A correlation in the hard-core lattice gas on a two-dimensional net with coordination 4 and 5

The infinite net has sites A, B and C in each cell (x,y). The bonds are A–A(0,1), A–B, A–C, A–C(−1,0), B–B(0,1), B–C, C–C(0,1) and their translates, where a bare letter means cell 0. Each site holds n = 0 or 1 particles. The Boltzmann weight has a factor (1 − nᵢnⱼ) for each bond. Bound ⟨nᵢnⱼ⟩ on sites A and B(0,−1), averaged over the lattice's symmetries, in any periodic Gibbs state.

Bounds are rounded outwards (lower ones down, upper ones up), and the gaps between them come from the printed numbers.

Averaging over lattice symmetries keeps a state Gibbs. In a Gibbs state any finite set of free sites has Boltzmann probabilities given its boundary (the Dobrushin–Lanford–Ruelle equations), but the boundary's distribution is unknown. So any quantity's average lies between its least and greatest conditional mean, and terms that average to zero by symmetry may be added to it first. The tables give these conditional means, with one boundary state for each distinct row of means, and in each ⟨X⟩ is the wanted average. Boundary states that break an exclusion, or leave the free sites no allowed state, cannot occur and are left out.

Let site 0 = B be free, with the boundary 1 = A, 2 = B(0,1), 3 = B(0,−1), 4 = C. Take X = (n₁n₂ + n₁n₃ + n₂n₄ + n₃n₄)/4, Y = n₀ and V = (n₂ + n₃)/2. By symmetry ⟨Y⟩ = ⟨V⟩.
boundary | odds 0:1 | X | Y | V | X + (1/3)(Y − V)
0000 | 1:1 | 0 | 1/2 | 0 | 1/6
0001 | 1:0 | 0 | 0 | 0 | 0
0010 | 1:0 | 0 | 0 | 1/2 | −0.167
0011 | 1:0 | 1/4 | 0 | 1/2 | 0.083
0110 | 1:0 | 0 | 0 | 1 | −0.333
0111 | 1:0 | 1/2 | 0 | 1 | 1/6
X is least at 0000, 0001 and two other rows, so ⟨X⟩ ≥ 0. X + (1/3)(Y − V) is greatest at 0000 and 0111, so ⟨X⟩ ≤ 1/6.

Let sites 0 = A and 1 = B be free, with the boundary 2 = A(0,1), 3 = A(0,−1), 4 = C, 5 = C(−1,0), 6 = B(0,1), 7 = B(0,−1). Take X = (n₀n₆ + n₀n₇)/2, Y = n₁, V = (n₆ + n₇)/2 and W = (n₄n₆ + n₄n₇)/2. By symmetry ⟨Y⟩ = ⟨V⟩ and ⟨X⟩ = ⟨W⟩.
boundary | odds 00:01:10 | X | Y | V | W | X − (X − W) | X + (2/9)(Y − V) − (1/3)(X − W)
000000 | 1:1:1 | 0 | 1/3 | 0 | 0 | 0 | 0.074
000001 | 1:0:1 | 1/4 | 0 | 1/2 | 0 | 0 | 0.056
000011 | 1:0:1 | 1/2 | 0 | 1 | 0 | 0 | 1/9
000100 | 1:1:0 | 0 | 1/2 | 0 | 0 | 0 | 1/9
000101 | 1:0:0 | 0 | 0 | 1/2 | 0 | 0 | −0.111
000111 | 1:0:0 | 0 | 0 | 1 | 0 | 0 | −0.222
001000 | 1:0:0 | 0 | 0 | 0 | 0 | 0 | 0
001001 | 1:0:0 | 0 | 0 | 1/2 | 1/2 | 0.500 | 0.056
001011 | 1:0:0 | 0 | 0 | 1 | 1 | 1.000 | 1/9
X − (X − W) is least at 000000, 000001 and five other rows, so ⟨X⟩ ≥ 0. X + (2/9)(Y − V) − (1/3)(X − W) is greatest at 000011, 000100 and 001011, so ⟨X⟩ ≤ 1/9.

Using every such identity gives a linear program for the boundary states' probabilities. Each row below adds one set of free sites, which replaces any that it contains. Gaps are relative to |⟨nᵢnⱼ⟩|, which is 0.0600 at the last row's midpoint.
region added | unknowns | ⟨nᵢnⱼ⟩ ≥ | ⟨nᵢnⱼ⟩ ≤ | gap | time
each single site | 24 | 0.000 | 0.167 | 278% | <0.01 s
B, B(0,1) | 28 | 0.000 | 0.108 | 180% | 0.01 s
A, B | 34 | 0.000 | 0.087 | 145% | 0.01 s
A, C | 62 | 0.000 | 0.087 | 145% | 0.02 s
B(0,−1), A, B | 88 | 0.037 | 0.087 | 83% | 0.02 s
A, B, A(0,1) | 178 | 0.046 | 0.085 | 65% | 0.06 s
A, B, A(0,1), B(0,1) | 70 | 0.046 | 0.085 | 65% | 0.02 s
B(0,−1), A, B, C, B(0,1) | 89 | 0.050 | 0.084 | 57% | 0.02 s
B(0,−1), A, B, C, A(0,1), B(0,1) | 216 | 0.050 | 0.069 | 32% | 0.09 s
A, B, A(0,1), B(0,1), C(0,1), A(0,2), B(0,2) | 198 | 0.053 | 0.067 | 23% | 0.06 s

In row 10, the range is [0.000, 0.251] from one region and its own symmetries alone, [0.044, 0.077] with identities between single sites and [0.052, 0.068] with those between pairs. The largest shifts, in total variation, that each neighbour alone can cause in a site's distribution sum to as much as 5×1/2 = 2.50, so Dobrushin's criterion does not apply. With an added weight w^(nᵢ) for each site, row 10 gives [0.046, 0.056] at w = 4/5, [0.049, 0.060] at w = 7/8, [0.058, 0.074] at w = 8/7 and [0.061, 0.079] at w = 5/4.